A ground-state bootstrap for a spin-½ chain with XXZ, ZXX, ZZZ and XX terms

Each site n ∈ ℤ has a spin ½, with Pauli matrices Xₙ, Yₙ, Zₙ, and

H = Σₙ [−XₙXₙ₊₁Zₙ₊₂ − ZₙXₙ₊₁Xₙ₊₂ − ZₙZₙ₊₁Zₙ₊₂ − 0.5 XₙXₙ₊₁].

Without a trial state, bound ⟨XₙXₙ₊₁Zₙ₊₂⟩ and the energy per site, e, in every translation-invariant ground state.

Bounds are rounded outwards (lower ones down, upper ones up). Widths and percentages come from the printed bounds.

A ground state is stationary and no local operator A can lower its energy, so ⟨[H, A]⟩ = 0 and ⟨A†[H, A]⟩ ≥ 0. Here

[H, Xₙ] = 2i(−Xₙ₋₂Xₙ₋₁Yₙ − Zₙ₋₂Zₙ₋₁Yₙ − Zₙ₋₁YₙZₙ₊₁ − YₙXₙ₊₁Xₙ₊₂ − YₙZₙ₊₁Zₙ₊₂),
[H, Yₙ] = 2i(−0.5Xₙ₋₁Zₙ − 0.5ZₙXₙ₊₁ + Xₙ₋₂Xₙ₋₁Xₙ − Zₙ₋₂Xₙ₋₁Zₙ + Zₙ₋₂Zₙ₋₁Xₙ − Xₙ₋₁ZₙZₙ₊₁ + Zₙ₋₁XₙZₙ₊₁ − Zₙ₋₁ZₙXₙ₊₁ + XₙXₙ₊₁Xₙ₊₂ + XₙZₙ₊₁Zₙ₊₂ − ZₙXₙ₊₁Zₙ₊₂),
[H, Zₙ] = 2i(0.5Xₙ₋₁Yₙ + 0.5YₙXₙ₊₁ + Zₙ₋₂Xₙ₋₁Yₙ + Xₙ₋₁YₙZₙ₊₁ + Zₙ₋₁YₙXₙ₊₁ + YₙXₙ₊₁Zₙ₊₂).

A semidefinite program over locally translation-invariant density matrices on four spins gives only ⟨XₙXₙ₊₁Zₙ₊₂⟩ ≥ −0.708. Each line adds one equation, or the real part of one inequality, rescaled and with its strings translated to the origin. It was picked for its gain and brevity, from up to 12 violated ones tried at that step. Its value at the previous optimum and the program's new bound follow.
- A = Z₁ − 3iX₁Y₂: ⟨10X₁X₂ − 3Z₁Z₂ + 38X₁X₂Z₃ + 6X₁Z₂X₃ + 20Z₁X₂X₃ + 6Z₁Z₂Z₃⟩ ≥ 0 (was −26.87), and now ⟨XₙXₙ₊₁Zₙ₊₂⟩ ≥ −0.445.
- A = X₁ + 2iY₁Z₂: ⟨8Z₁ − 4X₁X₂ − 13X₁X₂Z₃ − 5Z₁X₂X₃ − 15Z₁Z₂Z₃ + 4X₁X₂Z₄ + 4Z₁Z₂Z₄⟩ ≤ 0 (was 4.25), and now ⟨XₙXₙ₊₁Zₙ₊₂⟩ ≥ −0.434.
- A = 2X₁Y₂ + iY₁Y₂: ⟨X₁X₂ − 4Z₁Z₂ + 18X₁X₂Z₃ + 8Z₁X₂X₃ + 10Z₁Z₂Z₃ − 4Z₁X₂X₃Z₄ − 4Z₁Z₂X₃X₄ − 4Z₁Z₂Z₃Z₄⟩ ≥ 0 (was −2.51), and now ⟨XₙXₙ₊₁Zₙ₊₂⟩ ≥ −0.416.
- A = X₁Z₂ + iY₁Z₂: ⟨4Z₁Z₂ + 2Z₁Z₃ − 6X₁X₂Z₃ − Z₁X₂X₃ − 6Z₁Z₂Z₃ + 2Z₁X₂X₃Z₄⟩ ≤ 0 (was 1.11), and now ⟨XₙXₙ₊₁Zₙ₊₂⟩ ≥ −0.413.

Starting afresh from e ≤ 2.010:
- A = 3Y₂ + iX₁Z₂: ⟨12Z₁ − 10X₁X₂ + 3X₁X₃ − 30X₁X₂Z₃ − 6Y₁Y₂Z₃ − 28Z₁X₂X₃ − 6Z₁Y₂Y₃ − 30Z₁Z₂Z₃ + 6X₁X₃Z₄⟩ ≤ −3 (was 69.29), and now e ≤ 0.417.
- A = Y₂ − iX₁Z₂: ⟨4Z₁ + 2X₁X₂ + X₁X₃ + 6X₁X₂Z₃ − 2Y₁Y₂Z₃ + 4Z₁X₂X₃ − 2Z₁Y₂Y₃ + 6Z₁Z₂Z₃ + 2X₁X₃Z₄⟩ ≥ −1 (was −7.45), and now e ≤ 0.160.
- A = Z₁ + 2Z₂ + Z₁Z₂: ⟨12X₁X₂ − 2Y₁Y₂ + 13X₁X₂Z₃ − 4Y₁Y₂Z₃ + 14Z₁X₂X₃ − 4Z₁Y₂Y₃ + 6Z₁X₂X₃Z₄⟩ ≥ 0 (was −16.40), and now e ≤ 0.105.
No short condition was found that clearly improves ⟨XₙXₙ₊₁Zₙ₊₂⟩ ≤ 0.708.

The state may be averaged over complex conjugation and over the Pauli strings that commute with H, which settles many equations. With the remaining ones that fit the window (for single strings A within it), and the inequalities of all A on k adjacent spins, the bounds are as follows. Widths are those of e, relative to the estimate |e| ≈ 1.86263 from the trial state below.

spins | k | equations | ⟨XₙXₙ₊₁Zₙ₊₂⟩ | e | width / |e| | time
3 | 1 | 0 | −1 to 1 | −3.028 to 0.125 | 169% | 0.05 s
4 | 2 | 2 | −0.377 to 0.708 | −2.004 to −0.112 | 102% | 0.08 s
5 | 3 | 10 | 0.025 to 0.577 | −1.961 to −0.608 | 73% | 0.6 s
6 | 3 | 44 | 0.064 to 0.557 | −1.961 to −0.630 | 71% | 6 s

A matrix-product state of bond dimension 32 has ⟨XₙXₙ₊₁Zₙ₊₂⟩ = 0.4589 and proves e ≤ −1.86263. On six spins:

conditions | ⟨XₙXₙ₊₁Zₙ₊₂⟩
equations only | −0.565 to 0.564
equations, k = 1 | −0.550 to 0.564
equations, k = 2 | −0.306 to 0.564
equations, k = 3 | 0.064 to 0.557
e ≤ −1.86263 only | 0.408 to 0.576
equations, k = 3, e ≤ −1.86263 | 0.433 to 0.532

The interval from commutators, of width 0.493, is 2.9 times wider than the one from the trial energy, of width 0.168. On six spins positivity alone gives e ≥ −1.961, and commutators add nothing to these digits. Without a trial state, the best bounds are 0.064 ≤ ⟨XₙXₙ₊₁Zₙ₊₂⟩ ≤ 0.557 and −1.961 ≤ e ≤ −0.630. They come from the first table's row for six spins. The programs' certificates are not printed.